A strict-correlation bound on the ground state of four electrons hopping on 7 sites of a simple cubic lattice

A finite lattice model has four spin-½ electrons, at most two per site. The sites are A (1,0,0), B (0,1,0), C (1,1,0), D (1,2,0), E (0,0,1), F (0,1,1), G (1,1,1). The Coulomb pair energy 60/r is rounded to w = 60, 42, 35, 30, 24 at squared distances r² = 1, 2, 3, 4, 6. A pair on one site has w = 120. An attraction −w to each of A, B and D (−120 on the site itself) gives the rounded site energies v = A −192, B −204, C −180, D −192, E −108, F −130, G −126. With n_i counting the particles on site i, the Hamiltonian is Ĥ = T + Σ v_i n_i + W, where W is the total repulsion and T hops with amplitude −t = −15 along the bonds AC, BC, BF, CD, CG, EF, FG. E₀ is its lowest eigenvalue.

Bounds are rounded outwards (lower ones down, upper ones up). Gaps come from the printed numbers.

The pair energies are
    A   B   C   D   E   F   G
A 120  42  60  30  42  35  42
B     120  60  42  42  60  42
C         120  60  35  42  60
D             120  24  35  42
E                 120  60  42
F                     120  60
G                         120

Upper bounds. Without hopping, a best configuration (list of occupied sites) is AABD, with repulsion 120 + 42 + 30 + 42 + 30 + 42 = 306 and site energy −780, so E₀ ≤ −474. A trial vector from diagonalizing 441 states of least |S_z| gives E₀ ≤ −525.97, with ⟨n⟩ = A 1.01, B 1.09, C 0.37, D 1.01, E 0.05, F 0.32, G 0.15. Gaps are relative to the 51.97 that hopping gains.

Lower bounds. For any potential u, Ĥ = (T + Σ (v_i + u_i) n_i) + (W − Σ u_i n_i). The first part describes free fermions, and is at least the sum of its lowest filled levels, which are rounded down here. The second is classical, and is at least its minimum over the 161 configurations.
1. Take u = 0. The filled levels sum to −2·218.84 − 2·200.52 = −838.72. The classical minimum is 222, at ABDE (tied with ADEG). So E₀ ≥ −616.72 (gap 175%).
2. Take u = −v, which leaves bare hopping. The filled levels sum to −2·35.38 − 2·18.00 = −106.76. The classical minimum is 306 − 780 = −474, at AABD (tied with ABBD, ABCD, ABDD, ABDE, ABDF and ABDG). So E₀ ≥ −580.76 (gap 105%).
3. Take the mean field of the trial occupations, Σ_{j≠i} w_ij ⟨n_j⟩ + 60⟨n_i⟩, rounded and shifted: u = (24, 46, 79, 24, 0, 29, 29). The filled levels sum to −2·176.09 − 2·168.00 = −688.18. The classical minimum is 262 − 156 = 106, at ACDF. So E₀ ≥ −582.18 (gap 108%).
4. Maximize over u, which is Kohn–Sham theory with the strictly correlated functional, and round: u = (48, 69, 72, 48, 0, 22, 18). The filled levels sum to −2·158.67 − 2·144.25 = −605.84. The classical minimum is 294 − 237 = 57, at ABCD (tied with ABDE, ABDF and ABDG). So E₀ ≥ −548.84 (gap 44%).

Before u is rounded, mixtures of the free ground states and of the classical minima share one density, A 1.00, B 1.00, C 0.47, D 1.00, E 0.05, F 0.35, G 0.13 (uncertified). The gap of 22.87 has two sources: the trial vector lies 9.71 above step 4's sum of levels and 13.16 above its classical minimum. Eight of the vector's likeliest configurations are
configuration | repulsion W | Σu | W − Σu above its minimum | probability
ABCD | 42 + 60 + 30 + 60 + 42 + 60 = 294 | 237 | 0 | 0.239
ABDF | 42 + 30 + 35 + 42 + 60 + 35 = 244 | 187 | 0 | 0.221
ABBD | 42 + 42 + 30 + 120 + 42 + 42 = 318 | 234 | 27 | 0.176
ABDG | 42 + 30 + 42 + 42 + 42 + 42 = 240 | 183 | 0 | 0.126
ACDF | 60 + 30 + 35 + 60 + 42 + 35 = 262 | 190 | 15 | 0.046
ABDE | 42 + 30 + 42 + 42 + 42 + 24 = 222 | 165 | 0 | 0.036
ABDD | 42 + 30 + 30 + 42 + 42 + 120 = 306 | 213 | 36 | 0.032
AABD | 120 + 42 + 30 + 42 + 30 + 42 = 306 | 213 | 36 | 0.031

Changing the hopping, with u optimized anew and each gap relative to that hopping's gain:
t | E₀ ≥, with u = 0 | E₀ ≥, best u | E₀ ≤ | gap
1 | −570.5 | −478.98 | −476.75 | 81%
3 | −573.7 | −488.94 | −482.60 | 74%
10 | −596.2 | −523.80 | −506.35 | 54%
15 | −616.8 | −548.84 | −525.97 | 44%
30 | −689.6 | −625.54 | −595.24 | 25%
100 | −1139.6 | −1082.35 | −1040.20 | 7.4%